A stack of four layers of electrons

Fermions with the Coulomb interaction fill parallel planes, each with density 1/(πr_s²) and a neutralizing background in that plane, with no tunnelling. In Hartree units, we bound the ground-state energy per particle, ε, for d = 2, 5 and 8.

Layer | Height z | Charge | r_s | Flavours | Principal masses
1 | 0 | −1 | 4 | 4 | 0.5, 2
2 | d | −1 | 3 | 1 | 1, 4
3 | 2d | −1 | 4 | 6 | 1
4 | 3d | −1 | 3 | 1 | 1

Bounds on ε are rounded outwards (lower ones down, upper ones up). Gaps and the trial's gain come from the printed numbers.

A layer with ν flavours has kinetic energy at least t = 1/(ν m r_s²), and its Fermi sea has the exchange energy −8/(3π√ν r_s), with m the masses' geometric mean and exchange reduced by the ellipse. From above, each layer is independently a sea, a polarized sea or a crystal (a polarized determinant of Gaussians on a triangular lattice). Let x be its share of the particles.

Layer | Share x | t | Exchange | Best state | Kinetic | Potential
1 | 9/50 | 0.0156 | −0.103 | polarized | 0.0625 | −0.2060
2 | 16/50 | 0.0556 | −0.275 | sea | 0.0556 | −0.2747
3 | 9/50 | 0.0104 | −0.0866 | crystal | 0.0787 | −0.2292
4 | 16/50 | 0.1111 | −0.283 | sea | 0.1111 | −0.2829
So Σxt = 0.0580 and ε ≤ −0.178.

From below (Onsager, Lieb–Narnhofer), smear each charge of layer i, and its background, over a ball of radius Rᵢ, and let zᵢⱼ be the layers' distances. By Newton's theorem that can only lower repulsion. The smeared energy is positive, once the self-energies 3x/(5R) are added. A sheet's potential is −2πn|z|, so unsmearing the backgrounds costs xᵢ⟨|zᵢⱼ + h − h′| − zᵢⱼ⟩/r_s,j² for each ordered pair of layers, h and h′ being heights in their balls. Within a layer that's 18xR/(35r_s²). For hollow shells 3/5 and 18/35 become 1/2 and 2/3.

d = 2 | 1 | 2 | 3 | 4
R | 3 | 2.6 | 2.6 | 2.8
R/r_s | 0.75 | 0.87 | 0.65 | 0.93
self-energy | 0.0360 | 0.0738 | 0.0415 | 0.0686
own background | 0.0174 | 0.0475 | 0.0150 | 0.0512
The overlap 1–2 (3 + 2.6 > 2) costs 0.0091, 3–4 (2.6 + 2.8 > 2) costs 0.0079, 2–3 (2.6 + 2.6 > 2) costs 0.0069, 2–4 (2.6 + 2.8 > 4) costs 0.0002 and 1–3 (3 + 2.6 > 4) costs 0.0001. So ε ≥ 0.0580 − 0.2199 − 0.1311 − 0.0242, which certifies −0.318.

d = 5 | 1 | 2 | 3 | 4
R | 4.1 | 3.1 | 3.9 | 3.2
R/r_s | 1.0 | 1.0 | 0.98 | 1.1
self-energy | 0.0263 | 0.0619 | 0.0277 | 0.0600
own background | 0.0237 | 0.0567 | 0.0226 | 0.0585
The overlap 1–2 (4.1 + 3.1 > 5) costs 0.0004, 3–4 (3.9 + 3.2 > 5) costs 0.0003 and 2–3 (3.1 + 3.9 > 5) costs 0.0003. So ε ≥ 0.0580 − 0.1759 − 0.1615 − 0.0010, which certifies −0.281.

d = 8 | 1 | 2 | 3 | 4
R | 4.3 | 3.2 | 4.3 | 3.2
R/r_s | 1.1 | 1.1 | 1.1 | 1.1
self-energy | 0.0251 | 0.0600 | 0.0251 | 0.0600
own background | 0.0249 | 0.0585 | 0.0249 | 0.0585
No two layers' balls overlap. So ε ≥ 0.0580 − 0.1702 − 0.1668, which certifies −0.279.

ε ≥ | d = 2 | d = 5 | d = 8
equal shells | −0.336 (R = 2.2) | −0.296 (R = 2.8) | −0.296 (R = 2.8)
unequal shells | −0.335 | −0.294 | −0.293
unequal balls | −0.318 | −0.281 | −0.279
best gap/0.236, the trial's gain over Σxt | 59% | 44% | 43%